The Neumann gap of a polyomino of 13 squares

· · A B ·
· C D E ·
F G · H I
J K · L ·
· M · · ·

With ∂ψ/∂n = 0 on the boundary of these 13 unit squares, the continuum −∇² has λ₁ = 0. Bound λ₂. How good are the upper bounds from its area and moments?

Bounds are rounded outwards (lower ones down, upper ones up). Widths and ratios come from the printed bounds.

Let m be the mean of ψ on a square. Over adjacent pairs, Σ(m − m′)² ≤ ∫|∇ψ|², and the variance within the squares is at most ∫|∇ψ|²/π². Adding the variances between and within them gives 1/λ₂ ≤ 1/a + 1/π², where a is the gap of the squares' graph Laplacian.

Dropping BE and JK leaves a tree. Join every pair of squares by its path. By Cauchy–Schwarz, 13/a is at most the largest total length of the paths through one link.

link | smaller side | sizes | each side's summed distances to it | total length
CD | CFGJKM | 6, 7 | 11, 12 | 6×7 + 7×11 + 6×12 = 191
CG | FGJKM | 5, 8 | 6, 19 | 5×8 + 8×6 + 5×19 = 183
DE | EHIL | 4, 9 | 5, 20 | 4×9 + 9×5 + 4×20 = 161
EH | HIL | 3, 10 | 2, 29 | 3×10 + 10×2 + 3×29 = 137
FG | FJ | 2, 11 | 1, 30 | 2×11 + 11×1 + 2×30 = 93
GK | KM | 2, 11 | 1, 30 | 2×11 + 11×1 + 2×30 = 93
AD | AB | 2, 11 | 1, 26 | 2×11 + 11×1 + 2×26 = 85
FJ | J | 1, 12 | 0, 41 | 12 + 41 = 53
KM | M | 1, 12 | 0, 41 | 12 + 41 = 53
HI | I | 1, 12 | 0, 40 | 12 + 40 = 52
HL | L | 1, 12 | 0, 40 | 12 + 40 = 52
AB | B | 1, 12 | 0, 37 | 12 + 37 = 49

So a ≥ 13/191 and λ₂ ≥ 0.0675. The full Laplacian has the diagonal (2, 2, 2, 3, 3, 2, 3, 3, 1, 2, 3, 1, 1). With 0.105 taken off it, the pivots are 1.90, 1.37, 1.90, 1.64, 0.989, 1.90, 1.47, 1.75, 0.322, 1.14, 0.238, −3.57, 0.0048. Only L's is negative, so a > 0.105 and λ₂ ≥ 0.103. From above, try a bilinear ψ with these corner values:

  ·   ·  −8  −9 −10   ·
  ·   5  −3  −9 −12   ·
 18  12   4 −13 −18 −22
 19  18  17 −21 −21 −21
 20  22  22 −23 −23   ·
  ·  24  24   ·   ·   ·

Summed from A to M, ∫|∇ψ|² = (136 + 34 + 678 + 928 + 250 + 172 + 712 + 244 + 46 + 48 + 124 + 24 + 24)/6 = 570, ∫ψ² = (1954 + 3616 + 1068 + 1426 + 6208 + 10180 + 6196 + 12106 + 15148 + 14064 + 14104 + 17436 + 19056)/36 = 6809/2 and ∫ψ = 1/4. Without its mean, ψ gives λ₂ ≤ 0.168. On triangles of diameter h, Crouzeix–Raviart elements with Liu's correction, and conforming linear ones, give these lower and upper bounds:

h | edges | lower | upper | width/upper | time
1 | 90 | 0.123 | 0.173 | 29% | 7 ms
1/2 | 336 | 0.135 | 0.155 | 13% | 10 ms
1/4 | 1296 | 0.1407 | 0.1485 | 5.3% | 20 ms
1/8 | 5088 | 0.1429 | 0.1461 | 2.2% | 0.2 s (also bounding λ₃ to λ₆)

From the picture's lower left corner, the centroid is (61/26, 69/26), the variances of x and y are 3241/2028 and 2929/2028, and their covariance is 82/169. So 4x + 3y, less its mean, gives λ₂ ≤ 0.498, which is 3.4 times the table's 0.1461. The disc of equal area (Szegő–Weinberger) gives 1.8412²π/13 ≤ 0.820, or 5.6 times.